Temple and Schur bounds for Cu₂NiCr as a square

Site 1 is Ni²⁺ (s = 1); sites 2, 4 are Cu²⁺ (s = 1/2); site 3 is Cr³⁺ (s = 3/2). H = Σ J Sᵢ·Sⱼ over 4 bonds (model values, cm⁻¹):
J = 40 on 1–2, 1–4
J = 20 on 2–3, 3–4
Bound E(S), the lowest energy of total spin S, and find the ground state's spin.

Bounds are rounded outwards (lower ones down, upper ones up), and the squared elements w and the terms of Schur's sum are rounded up. Errors and differences come from the printed numbers.

With S(…) summing spins, H is H₀ = 20 S(1,3)·S(2,4) plus V = 20 S₁·S₂ + 20 S₁·S₄. If S(1,3) and S(2,4) have spins a and b, H₀ has Kambe's levels ε = −10 a(a+1) − 10 b(b+1) + 10 S(S+1). Piece by piece,
  20 S₁·S(2,4) ≥ −20×1×(1 + 1) = −40
So V ≥ −40.

By Weyl, a sector's nth level is at least its nth ε − 40; ρ is this bound for n = 2. Its first Kambe state has ⟨H⟩ = η ≥ E, where each bond of V adds J × projection factors × the dot product of the groups it joins. V's squared elements w to other states follow from 6j symbols, and only nonzero ones are listed. Temple gives E ≥ η − Σw/(ρ − η) if η < ρ. The Schur complement gives E ≥ L if L < ρ and Σ w/(ε − 40 − L) ≤ η − L.

S = 3/2, 4 multiplets: (a, b) = (5/2, 1) at ε = −70, (3/2, 1) at −20, (3/2, 0) at 0, (1/2, 1) at 10.
  η = −70 + 20×(2/5)×(1/2)×(−7/2) + 20×(2/5)×(1/2)×(−7/2) = −98, and ρ = −60.
  To (3/2, 1) at −20: w = (20 + 20)²×27/200 = 216
  Temple: E ≥ −98 − 216/38 ≥ −103.69.
  Schur: L = −103.03 works, as 216/43.03 ≤ 5.02 ≤ 5.03.

S = 1/2, 3 multiplets: (a, b) = (3/2, 1) at ε = −50, (1/2, 1) at −20, (1/2, 0) at 0.
  η = −50 + 20×(4/15)×(1/2)×(−5/2) + 20×(4/15)×(1/2)×(−5/2) = −190/3, between −63.334 and −63.333, and ρ = −60.
  To (1/2, 1) at −20: w = (20 + 20)²×5/36 < 222.3
  Temple: E ≥ −63.334 − 222.3/3.333 ≥ −130.04, worse than Weyl's −90.
  Schur: L = −76.67 works, as 222.3/16.67 ≤ 13.336 ≤ 13.336.

Diagonalization certifies −101.068 ≤ E(3/2) ≤ −101.067. Errors from that upper end, relative to η − E ≈ −98 + 101.067 = 3.067, with Schur and Ritz keeping the lowest Kambe states exactly:
  Weyl: ≥ −110 (291%)
  Temple: ≥ −103.69 (86%)
  1 state: ≥ −103.03 (64%), ≤ −98 (100%)
  2 to 3 states: ≥ −101.18 (3.7%), ≤ −100.85 (7.1%)
Second-order perturbation theory, −98 − 216/50 ≈ −102.32, is too low by 41% of η − E.

For other spins Weyl gives E(5/2) ≥ −60 from (5/2, 1), E(7/2) ≥ 10 from (5/2, 1). So S = 3/2 is lowest, by between −76.67 + 101.067 = 24.397 and −63.333 + 101.068 = 37.735 cm⁻¹.